An electron in a layer with an electric field and Neumann walls: Temple and Lehmann bounds

In effective atomic units, H = −½ d²/dz² + 0.25z acts in the 1D continuum region 0 < z < 3, with ∂ψ/∂z = 0 at z = 0 and ∂ψ/∂z = 0 at z = 3. The electric force is 0.25, towards the left wall. Enclose E, the second level.

Bounds, including intermediate ones, are rounded outwards (lower ones down, upper ones up). Gaps and percentages come from the printed numbers.

If E < ρ ≤ E₃, the third level, then (H − E)(H − ρ) ≥ 0. That gives Temple's E ≥ ⟨H⟩ − variance/(ρ − ⟨H⟩) whenever ⟨H⟩ < ρ. Since 0.25z ≥ 0, and the third level without it is at least 2.193, E₃ ≥ 2.193. Rounding down, take ρ = 2.1.

Put z = 3x and write ψ = f(x). On 0 < x < 1,
  Hf = [−2f″ + 27x f]/36.
The measure is dx, and f needs f′(0) = 0 and f′(1) = 0. The first three basis functions are
  f₁ = 1,  Hf₁ = (3/4)x
  f₂ = 3x² − 2x³,  Hf₂ = −1/3 + (2/3)x + (9/4)x³ − (3/2)x⁴
  f₃ = 4x³ − 3x⁴,  Hf₃ = −(4/3)x + 2x² + 3x⁴ − (9/4)x⁵
i, j | ⟨fᵢ, fⱼ⟩ | ⟨fᵢ, Hfⱼ⟩ | ⟨Hfᵢ, Hfⱼ⟩
1, 1 | 1 | 3/8 | 3/16
1, 2 | 1/2 | 21/80 | 23/120
2, 2 | 13/35 | 59/210 | 7807/30240
1, 3 | 2/5 | 9/40 | 59/336
2, 3 | 9/28 | 869/3360 | 7699/30240
3, 3 | 2/7 | 211/840 | 46999/166320

The 2×2 secular equation 16320ε² − 21200ε + 4899 = 0 has roots 0.30069 and 0.99834 (rounded up), so E ≤ 0.99834. Lehmann's vector, which maximizes the Temple bound, is near
  f = 3f₁ − 8f₂ = 3 − 24x² + 16x³,
  Hf = 8/3 − (37/12)x − 18x³ + 12x⁴,
with ⟨H⟩ = 7355/7368 ≈ 0.9982 and variance 0.03075. Subtracting 0.03075/1.102 ≈ 0.0279 gives E ≥ 0.9703.
The 3×3 secular equation 235008ε³ − 915648ε² + 856456ε − 180609 = 0 has roots 0.29929, 0.98198 and 2.6150 (rounded up), so E ≤ 0.98198. Lehmann's vector is near
  f = 6f₁ − 21f₂ + 7f₃ = 6 − 63x² + 70x³ − 21x⁴,
  Hf = 7 − (113/6)x + 14x² − (189/4)x³ + (105/2)x⁴ − (63/4)x⁵,
with ⟨H⟩ = 6341/6456 ≈ 0.98219 and variance 0.003606. Subtracting 0.003606/1.118 ≈ 0.00323 gives E ≥ 0.97896.

More polynomials close the gap, which is given relative to Δ = E₃ − E ≈ 1.60:
functions | Ritz upper | Temple with Ritz's vector | Lehmann lower | gap/Δ | seconds
2 | 0.999 | 0.970 | 0.970 | 0.018 | 0.003
3 | 0.9820 | 0.9789 | 0.9790 | 0.0019 | 0.003
4 | 0.98155 | 0.98048 | 0.98072 | 5.2e-4 | 0.004
5 | 0.9814314 | 0.9814223 | 0.9814237 | 4.8e-6 | 0.006
7 | 0.981430765 | 0.981430658 | 0.981430681 | 5.3e-8 | 0.01

The lower bound that each floor gives, with three functions (the last is min Hψ/ψ for a polynomial with two nodes):
floor | ρ | Lehmann
potential's minimum | 2.193 | 0.97924
local energy | 2.57 | 0.97997
At ρ = 2.1, raising the lower bound from 0.9790 to 0.981430681 closes 81% of the 3-function gap.

Local-energy bounds on the same level as the outer wall moves:
outer wall's z | lower | upper
2.1 | 1.3972 | 1.3973
2.7 | 1.0549 | 1.0550
3 | 0.9814 | 0.9815
3.9 | 0.9309 | 0.9310